An electron in a hexagonal nanocrystal with 19 facets

In nm, the crystal is cut out by z ≥ −3, x ≤ 5, x + z ≤ 7 and 2x − z ≤ 11, with their images under rotations by 60° about z. Bound the lowest eigenvalue λ of the continuum −∇² with hard walls, and the confinement energy 38.1λ/m meV for an effective mass of m = 0.067 electron masses.

Bounds are rounded outwards (lower ones down, upper ones up). Gaps, percentages and energies in meV come from the printed bounds.

facet | copies | corners | area | distance from (0, 0, 1) | copies×area/distance
z = −3 | 1 | (−4, −4√3/3, −3), (0, −8√3/3, −3), (4, −4√3/3, −3), (4, 4√3/3, −3), (0, 8√3/3, −3), (−4, 4√3/3, −3) | 32√3 | 4 | 8√3
x = 5 | 6 | (5, −5√3/3, −1), (5, 5√3/3, −1), (5, 5√3/3, 2), (5, −5√3/3, 2) | 10√3 | 5 | 12√3
x + z = 7 | 6 | (5, −5√3/3, 2), (5, 5√3/3, 2), (0, 0, 7) | 25√6/3 | 3√2 | 50√3/3
2x − z = 11 | 6 | (4, −4√3/3, −3), (4, 4√3/3, −3), (5, 5√3/3, −1), (5, −5√3/3, −1) | 3√15 | 12√5/5 | 15√3/2

The volume is 128√3/3 + 100√3 + 100√3 + 72√3 = 944√3/3, and a ball of that volume has a lower level (Faber–Krahn), so λ ≥ 0.3843. A trial state that is constant on scaled copies of the surface gives λ ≤ π²Σ(area/distance)/(3×volume) ≈ π²×76.499/(3×545.02), at most 0.4618.

The section at height z has the area S = 121√3/2 + 11√3 z + √3 z²/2 for −3 ≤ z ≤ −1, 50√3 for −1 ≤ z ≤ 2 and 98√3 − 28√3 z + 2√3 z² for 2 ≤ z ≤ 7. By Faber–Krahn in the plane it costs at least V = (2.4048255…)²π/S, so the lowest level of −f″ + Vf is a lower bound. With each slab's least V, integrate −f″ + Vf = 0.369f downwards from f(7) = 0:

down to z | largest S | V ≥ | −f′/f
6.5 | 0.8660 | 20.9 | 4.63
6 | 3.464 | 5.24 | 2.39
5.5 | 7.794 | 2.33 | 1.59
5 | 13.86 | 1.31 | 1.17
4.5 | 21.65 | 0.839 | 0.892
4 | 31.18 | 0.582 | 0.693
3.5 | 42.44 | 0.428 | 0.537
3 | 55.43 | 0.327 | 0.407
2.5 | 70.148 | 0.259 | 0.291
2 | 86.60 | 0.209 | 0.183
1.5 | 86.60 | 0.209 | 0.093
1 | 86.60 | 0.209 | 0.012
0.5 | 86.60 | 0.209 | −0.069
0 | 86.60 | 0.209 | −0.155
−0.5 | 86.60 | 0.209 | −0.257
−1 | 86.60 | 0.209 | −0.388
−1.5 | 86.60 | 0.209 | −0.584
−2 | 78.16 | 0.232 | −0.928
−2.5 | 70.148 | 0.259 | −1.85
−3 | 62.57 | 0.290 | −28

With no node, λ ≥ 0.369. Among states even under x → −x and y → −y, Liu's Crouzeix–Raviart bound (11460 faces) puts the first two levels above 0.380 and 0.78. Given the second, Lehmann–Goerisch turns each Ritz upper bound into a lower one, here with polynomials on 78 tetrahedra:

degree | functions | lower | upper | gap/upper | time
2 | 95 | 0.401 | 0.422 | 5.0% | 20 ms
3 | 330 | 0.41101 | 0.41190 | 0.22% | 30 ms
4 | 794 | 0.41140 | 0.41159 | 0.046% | 70 ms
6 | 2721 | 0.411501 | 0.411527 | 0.0063% | 0.5 s

With 0.411501 ≤ λ ≤ 0.411527, the energy is 234.002 to 234.018 meV, of which Faber–Krahn proves 93% and the slices 90%. The lowest level that is odd under x → −x lies in [0.78140, 0.78229], by the same method, so it is 210.33 to 210.86 meV higher.